Is there a gap in a qubit chain with the moves 001 ↔ 100 and 101 ↔ 110?

Each site of an infinite chain has the states |0⟩, |1⟩, and H = Σhᵢ, where hᵢ acts on 3 consecutive sites as 2P₁ + 3P₂ + P₃, with orthogonal projectors on
P₁: |001⟩ + 3|100⟩
P₂: 3|101⟩ − 2|110⟩
P₃: |011⟩
Bound Δ, the infimum of the positive spectrum over all finite defects and domain walls between zero-energy states.

All bounds are rounded outwards (lower ones down, upper ones up). The percentage width comes from the printed bounds, as does the percentage after “at least”, which is rounded down.

The moves conserve the count N(1). Up to period 3, the repeating patterns on which no term acts are 0 and 1.

Upper bounds. H maps a finite defect in such patterns only to other shapes and positions of it, and any positive level among these is at least Δ (z is the Bloch phase per step, tried at ±1). A search of hundreds of defects for low levels gave these examples:
- …111 0 111… only hops, in steps of 1. On it 13H = 52 − 18z − 18z⁻¹. At z = 1 this is 16/13.
- …000 1 000… only hops, in steps of 2. On it 5H = 10 + 3z + 3z⁻¹. At z = −1 this is 4/5.

On 4 sites, h₁+h₂ splits the strings on which it acts into connected classes:
0001 0100 (and 1 more with this spectrum): [[1,3], [3,9]]/5, eigenvalues 0, 2
0011 1001 1010 1100: [[78,39,0,0], [39,130,0,39], [0,0,135,−90], [0,39,−90,177]]/65, characteristic polynomial 325x⁴ − 2600x³ + 6753x² − 6687x + 2187, eigenvalues 0.702, 1.06, 2.29, 3.95
0101 0110: [[27,−18], [−18,25]]/13, characteristic polynomial 13x² − 52x + 27, eigenvalues (26 − 5√13)/13, (26 + 5√13)/13
0111: 1
1011 1101 1110: [[40,−18,0], [−18,39,−18], [0,−18,12]]/13, characteristic polynomial 169x³ − 1183x² + 1860x − 144, eigenvalues 0.0816, 2.22, 4.69

On 5 sites, h₁+h₂+h₃ has these classes:
00001 00100 10000: [[1,3,0], [3,10,3], [0,3,9]]/5, eigenvalues 0, 7/5, 13/5
00010 01000: [[1,3], [3,9]]/5, eigenvalues 0, 2
00011 01001 01010 01100: [[78,39,0,0], [39,130,0,39], [0,0,135,−90], [0,39,−90,242]]/65, characteristic polynomial 325x⁴ − 2925x³ + 8468x² − 9510x + 3564, eigenvalues 0.813, 1.27, 2.29, 4.62
00101 00110 10001 10010 10100 11000: [[148,−90,39,0,0,0], [−90,138,0,39,0,0], [39,0,130,0,39,0], [0,39,0,130,0,39], [0,0,39,0,252,−90], [0,0,0,39,−90,177]]/65, eigenvalues 0.515, 1.45, 1.71, 2.63, …
00111 10011 10101 10110 11001 11010 11100: [[78,39,0,0,0,0,0], [39,195,0,0,39,0,0], [0,0,270,−90,−90,0,0], [0,0,−90,260,0,−90,0], [0,39,−90,0,190,0,39], [0,0,0,−90,0,195,−90], [0,0,0,0,39,−90,177]]/65, eigenvalues 0.976, 1.04, 1.50, 3.07, …
01011 01101 01110: [[40,−18,0], [−18,52,−18], [0,−18,25]]/13, eigenvalues 1, 34/13, 70/13
01111: 1
10111 11011 11101 11110: [[40,−18,0,0], [−18,52,−18,0], [0,−18,39,−18], [0,0,−18,12]]/13, characteristic polynomial 169x⁴ − 1859x³ + 6268x² − 6612x + 576, eigenvalues 0.0955, 1.85, 3.44, 5.62

A short certificate, checked exactly, is M = 0.8{h₁,h₂} + 0.2{h₂,h₃} + {h₁,h₃} + ΣᵢΣ_P aᵢ(P) g(P) Pᵢ ≥ 0, where h = Σg(P) P:
projector | g | a₁, a₂, a₃ | g − Σa
P₁ | 2 | 0.7, 0.5, 0.54 | 0.26
P₂ | 3 | 0.8, 0.9, 1.04 | 0.26
P₃ | 1 | 0.1, 0.6, 0.04 | 0.26
The anticommutators have total weight 1 at each distance up to 2, as in H², and farther terms commute and have products ≥ 0. So the translates of M add up to at most H² − 0.26H, and Δ ≥ 0.26.

Lower bounds. Let εₘ be the least nonzero level of m consecutive terms with open ends. Terms more than 2 apart commute, so their products are ≥ 0, and ‖h‖ ≤ 3. Squaring the block and adding its translates, as Knabe did, then gives Δ ≥ (mεₘ − 2² × 3)/(m − 2), which no length below makes positive. More flexibly, a semidefinite program makes Σᵢⱼhᵢhⱼ/(m − |i − j|) − γΣhᵢ/m + Y⊗1 − 1⊗Y ≥ 0 on the block, where Y acts on the excited states of m − 1 terms, within each class of strings that they connect. Over all translates Y cancels and only distant products are missing, so H² ≥ γH and Δ ≥ γ.
m | largest matrix | εₘ ≥ | in the class of | unknowns in Y | γ | seconds
3 | 7 | 0.0955 | 10111 | 22 | 0.695 | 0.06
4 | 13 | 0.0979 | 101111 | 80 | 0.799999 | 0.08
5 | 24 | 0.0983 | 1011111 | – | not run | 0.02
6 | 46 | 0.0984 | 10111111 | – | not run | 0.03
7 | 86 | 0.0984 | 101111111 | – | not run | 0.04
8 | 166 | 0.0984 | 1011111111 | – | not run | 0.09
9 | 314 | 0.0984 | 10111111111 | – | not run | 0.4

What mattered at m = 4. Each version of that inequality is limited by a worst block state (uncertified), whose products at distance 0, 1, … add up to about the best γ, in units of its energy. With Y = 0 it has <1, 6, 47, 47% of its energy on successive terms, whereas Y forces equal shares.
version | % of its energy in the leading parts of h | products by distance | γ
Y = 0 | P₂: 59, P₃: 41 | 2.174, −3.043, 0.519, ≈0 | none
no products beyond distance 2 | P₁: 100 | 2.000, ≈0, −1.200 | 0.799999
full | P₁: 100 | 2.000, ≈0, −1.200, ≈0 | 0.799999

So 0.799999 ≤ Δ ≤ 4/5, a width of under 0.001% of the upper bound. The level ε₉ ≤ 0.0985, with ≈0, ≈0, ≈0, ≈0, <1, 1, 7, 41, 51% of its energy on successive terms, lies at least 87% below Δ: the ends put it inside the bulk gap.